The anatomy of a DQG certificate for the cyclopentadienyl anion (C₅H₅⁻), (6e, 5o)

The model geometry is planar D5h, with these bond lengths in Å: C1–C2, C1–C5, C2–C3, C3–C4, C4–C5 1.39; C1–H1, C2–H2, C3–H3, C4–H4, C5–H5 1.09. H is the Coulomb Hamiltonian of 6 electrons in the 5 natural orbitals of a ¹A₁ CASSCF/def2-SVP solution, with 15 inner orbitals (9 a₁, 6 b₂) kept full. This finite model is defined by its integrals in double precision, and its lower bounds say nothing about the continuum.

Orbitals (C2v labels; main atomic weights):
1 (b₁): π(C–C); C 2p 100%
2 (a₂): π(C2–C3, C4–C5); C2/C5 2p 71%, C3/C4 2p 27%
3 (b₁): π(C–C); C3/C4 2p 51%, C1 2p 39%
4 (a₂): π*(C–C); C3/C4 2p 71%, C2/C5 2p 27%
5 (b₁): π*(C1–C2, C1–C5); C2/C5 2p 51%, C1 2p 39%

The determinant Φ with occupations |22200⟩ lies at −192.0524 hartree. E is H's lowest singlet eigenvalue, in millihartree (mEh) from there, and −E will be called the correlation energy. Which spin and symmetry blocks of the D, Q and G conditions carry the lower bound, and which squares hold its slack?

Energy bounds are rounded outwards (lower ones down, upper ones up). The gaps and percentages that follow come from the printed numbers, except the channels' shares in Φ and Ψ, which are rounded to add up to 100%.

⟨H⟩ is linear in the one- and two-electron density matrices (the moments), so its minimum under conditions that every state obeys is a lower bound, here certified in interval arithmetic. The minimizing moments are called the optimum. With annihilators a, occupations n = a†a and their total N, ⟨B†B⟩ ≥ 0 for any linear combination B of monomials aa (D), a†a† (Q) or a†a (G). For aaa (T1) or a†aa (T2), the three-electron terms cancel in ⟨B†B + BB†⟩ ≥ 0. T2′ is ⟨B†B + CC†⟩ ≥ 0, where C is of type a†aa and B adds single annihilators to it. The moments are spin-invariant, and obey the sum rules ⟨X(N − 6)⟩ = ⟨XS_z⟩ = 0 for X = 1 or a†a. So the 6 electrons form 6 singlet and 9 triplet pairs, and the 4 holes 3 and 3. The singlet operators are P(p,q) = (a_p↑a_q↓ + a_q↑a_p↓)/√2, P(p,p) = a_p↑a_p↓ and C(p,q) = (a†_p↑a_q↑ + a†_p↓a_q↓)/√2, and the triplets are represented by R(p,q) = a_p↑a_q↑ and M(p,q) = a†_p↑a_q↓. Each condition thus splits into a singlet and a triplet channel, which are matrices with a row for each operator.

Full CI (28 ¹A₁ functions) gives a state Ψ with the leading weights |22200⟩ 0.946, |21111⟩ 0.0097, |11211⟩ 0.0073, |22020⟩ 0.0065, |20220⟩ 0.0065, |22002⟩ 0.0065 and occupations 1.979, 1.956, 1.956, 0.055, 0.055. Ψ proves E ≤ −44.5028 and is numerically exact, so a lower bound's gap to that is its own slack. DQG gives E ≥ −47.46 in 0.07 s, a gap of 2.9572 mEh, or 6.6% of the correlation energy.

The multipliers found write H − L = Σ w B†B, with L the bound and w ≥ 0 in mEh, up to the sum rules and the spin average. So in Φ the squares add up to −L = 47.46 mEh. These are the largest, with the leading terms of each normalized B (all such details are uncertified).
block | terms of B that annihilate Φ | its other terms | w | ⟨B†B⟩ in Φ | product
G singlet B₂ | 0.63 C(2,5) − 0.63 C(3,4) − 0.25 C(1,2) + … | −0.12 C(4,3) + 0.12 C(5,2) | 319 | 0.027 | 8.61
G singlet A₁ | 0.63 C(2,4) + 0.63 C(3,5) + 0.25 C(1,3) + … | 0.12 C(4,2) + 0.12 C(5,3) | 319 | 0.027 | 8.61
Q singlet A₁ | 0.76 P†(1,1) + 0.45 P†(2,2) + 0.45 P†(3,3) | 0.11 P†(4,4) + 0.11 P†(5,5) | 346 | 0.023 | 7.96
G triplet A₁ | 0.71 M(1,5) − 0.48 M(2,4) + 0.48 M(3,5) + … | 0.09 M(4,2) − 0.09 M(5,3) − 0.07 M(5,1) | 228 | 0.022 | 5.02
That is 64% of the sum.

In Ψ they add up to the gap, and the bound would be exact if every B annihilated Ψ. These are the largest there.
block | terms of B that annihilate Φ | its other terms | w | ⟨B†B⟩ in Ψ | product
G singlet B₂ | 0.63 C(2,5) − 0.63 C(3,4) − 0.25 C(1,2) + … | −0.12 C(4,3) + 0.12 C(5,2) | 319 | 0.0020 | 0.638
G singlet A₁ | 0.63 C(2,4) + 0.63 C(3,5) + 0.25 C(1,3) + … | 0.12 C(4,2) + 0.12 C(5,3) | 319 | 0.0020 | 0.638
G triplet B₂ | 0.62 M(1,2) + 0.40 M(4,5) + 0.40 M(5,4) + … | −0.02 M(4,3) + 0.02 M(5,2) | 142 | 0.0017 | 0.241
G triplet A₁ | 0.62 M(1,3) + 0.40 M(4,4) − 0.40 M(5,5) + … | −0.02 M(4,2) − 0.02 M(5,3) | 142 | 0.0017 | 0.241
That is 59% of the sum.

Each channel's share of those two sums, over all its squares before rounding, and the bound without it:
channel | rows | in Φ | in Ψ | E ≥ without it | factor on the gap
D singlet | 15 | 12% | 11% | −49.13 | ×1.56
D triplet | 10 | < 1% | < 1% | −47.46 | ×1.00
Q singlet | 15 | 29% | 11% | −55.87 | ×3.84
Q triplet | 10 | < 1% | 8% | −49.59 | ×1.72
G singlet | 25 | 38% | 48% | −79.2 | ×11.7
G triplet | 25 | 21% | 22% | −51.21 | ×2.27

Without the G singlet, the optimum violates G, for example on orbitals 2 [π(C2–C3, C4–C5)], 3 [π(C–C)], 4 [π*(C–C)] and 5 [π*(C1–C2, C1–C5)]. Take B₁ = a†₅↓a₂↓, B₂ = a†₂↑a₅↑ and B₃ = a†₃↓a₄↓.
rounded mean of | Ψ | optimum
B₁†B₁ = n₂↓(1−n₅↓) = n₂↓ − n₂↓n₅↓ | 0.964 | 0.923
B₂†B₂ = (1−n₂↑)n₅↑ = n₅↑ − n₂↑n₅↑ | 0.013 | 0.052
B₃†B₃ = (1−n₃↓)n₄↓ = n₄↓ − n₃↓n₄↓ | 0.013 | 0.052
B₁†B₂ = a†₂↓a₅↓a†₂↑a₅↑ = a†₂↑a†₂↓a₅↓a₅↑ | −0.080 | −0.120
B₁†B₃ = a†₂↓a₅↓a†₃↓a₄↓ = −a†₂↓a†₃↓a₅↓a₄↓ | 0.057 | 0.200
B₂†B₃ = a†₅↑a₂↑a†₃↓a₄↓ = −a†₃↓a†₅↑a₄↓a₂↑ | −0.009 | 0.003
For B = B₁ + 2B₂ − 3B₃, the last column gives ⟨B†B⟩ = 0.923 + 4×0.052 + 9×0.052 − 4×0.120 − 6×0.200 − 12×0.003 = −0.117, against 0.579 in Ψ.

Without the Q singlet, the optimum violates Q, for example on orbitals 2 [π(C2–C3, C4–C5)], 3 [π(C–C)] and 4 [π*(C–C)]. Take B₁ = a†₄↑a†₄↓, B₂ = a†₂↑a†₂↓ and B₃ = a†₃↑a†₃↓.
rounded mean of | Ψ | optimum
B₁†B₁ = (1−n₄↑)(1−n₄↓) = 1 − n₄↑ − n₄↓ + n₄↑n₄↓ | 0.964 | 0.952
B₂†B₂ = (1−n₂↑)(1−n₂↓) = 1 − n₂↑ − n₂↓ + n₂↑n₂↓ | 0.014 | 0.015
B₃†B₃ = (1−n₃↑)(1−n₃↓) = 1 − n₃↑ − n₃↓ + n₃↑n₃↓ | 0.014 | 0.015
B₁†B₂ = a₄↓a₄↑a†₂↑a†₂↓ = a†₂↑a†₂↓a₄↓a₄↑ | −0.080 | −0.109
B₁†B₃ = a₄↓a₄↑a†₃↑a†₃↓ = a†₃↑a†₃↓a₄↓a₄↑ | −0.080 | −0.109
B₂†B₃ = a₂↓a₂↑a†₃↑a†₃↓ = a†₃↑a†₃↓a₂↓a₂↑ | 0.013 | −0.006
For B = B₁ + 3B₂ + 3B₃, the last column gives ⟨B†B⟩ = 0.952 + 9×0.015 + 9×0.015 − 6×0.109 − 6×0.109 − 18×0.006 = −0.194, against 0.490 in Ψ.

Without the G triplet, the optimum violates G, for example on orbitals 1, 3 [π(C–C)]. Take B₁ = a†₃↑a₁↓ and B₂ = a†₁↑a₃↓.
rounded mean of | Ψ | optimum
B₁†B₁ = n₁↓(1−n₃↑) = n₁↓ − n₁↓n₃↑ | 0.0183 | 0.0144
B₂†B₂ = (1−n₁↑)n₃↓ = n₃↓ − n₁↑n₃↓ | 0.0070 | 0.0025
B₁†B₂ = a†₁↓a₃↑a†₁↑a₃↓ = −a†₁↑a†₁↓a₃↓a₃↑ | −0.0067 | −0.0076
In the last column the cross term's size exceeds the Cauchy–Schwarz limit √(0.0144×0.0025) = 0.0060. For B = B₁ + 2B₂, ⟨B†B⟩ = 0.0144 + 4×0.0025 − 4×0.0076 = −0.0060, against 0.0195 in Ψ.

Without the Q triplet, the optimum violates Q, for example on orbitals 1 [π(C–C)], 2 [π(C2–C3, C4–C5)], 3 [π(C–C)], 4 [π*(C–C)] and 5 [π*(C1–C2, C1–C5)]. Take B₁ = a†₂↑a†₄↑, B₂ = a†₃↑a†₅↑ and B₃ = a†₁↑a†₅↑.
rounded mean of | Ψ | optimum
B₁†B₁ = (1−n₂↑)(1−n₄↑) = 1 − n₂↑ − n₄↑ + n₂↑n₄↑ | 0.0091 | 0.0085
B₂†B₂ = (1−n₃↑)(1−n₅↑) = 1 − n₃↑ − n₅↑ + n₃↑n₅↑ | 0.0091 | 0.0085
B₃†B₃ = (1−n₁↑)(1−n₅↑) = 1 − n₁↑ − n₅↑ + n₁↑n₅↑ | 0.0053 | 0.0040
B₁†B₂ = a₄↑a₂↑a†₃↑a†₅↑ = a†₃↑a†₅↑a₄↑a₂↑ | 0.0028 | 0.0046
B₁†B₃ = a₄↑a₂↑a†₁↑a†₅↑ = a†₁↑a†₅↑a₄↑a₂↑ | 0.0039 | 0.0061
B₂†B₃ = −(1 − n₅↑)a†₁↑a₃↑ | −0.0039 | −0.0061
For B = B₁ − B₂ − B₃, the last column gives ⟨B†B⟩ = 0.0085 + 0.0085 + 0.0040 − 2×0.0046 − 2×0.0061 − 2×0.0061 = −0.0126, against 0.0023 in Ψ.

Without the D singlet, the optimum violates D, for example on orbitals 2 [π(C2–C3, C4–C5)], 4 [π*(C–C)] and 5 [π*(C1–C2, C1–C5)]. Take B₁ = a₂↓a₂↑, B₂ = a₅↓a₅↑ and B₃ = a₄↓a₄↑.
rounded mean of | Ψ | optimum
B₁†B₁ = n₂↑n₂↓ | 0.969 | 0.965
B₂†B₂ = n₅↑n₅↓ | 0.019 | 0.017
B₃†B₃ = n₄↑n₄↓ | 0.019 | 0.017
B₁†B₂ = a†₂↑a†₂↓a₅↓a₅↑ | −0.080 | −0.093
B₁†B₃ = a†₂↑a†₂↓a₄↓a₄↑ | −0.080 | −0.093
B₂†B₃ = a†₅↑a†₅↓a₄↓a₄↑ | 0.011 | −0.006
For B = B₁ + 4B₂ + 4B₃, the last column gives ⟨B†B⟩ = 0.965 + 16×0.017 + 16×0.017 − 8×0.093 − 8×0.093 − 32×0.006 = −0.171, against 0.649 in Ψ.

Dropping a single symmetry block of G gives these lower bounds, and factors on the gap.
symmetry | rows | singlet | triplet
A₁ | 13 | −69.7 (×8.52) | −49.79 (×1.79)
B₂ | 12 | −69.6 (×8.49) | −49.71 (×1.76)

Adding three-index channels to DQG, one at a time:
added | rows | E ≥ | gap closed | seconds
T1 doublet | 40 | −45.211 | 76% | 0.1
T1 quartet | 10 | −47.46 | 0% | 0.08
T2′ doublet | 130 | −44.5539 | 98% | 0.2
T2′ quartet | 50 | −44.6976 | 93% | 0.1
all four | 230 | −44.5444 | 99% | 0.4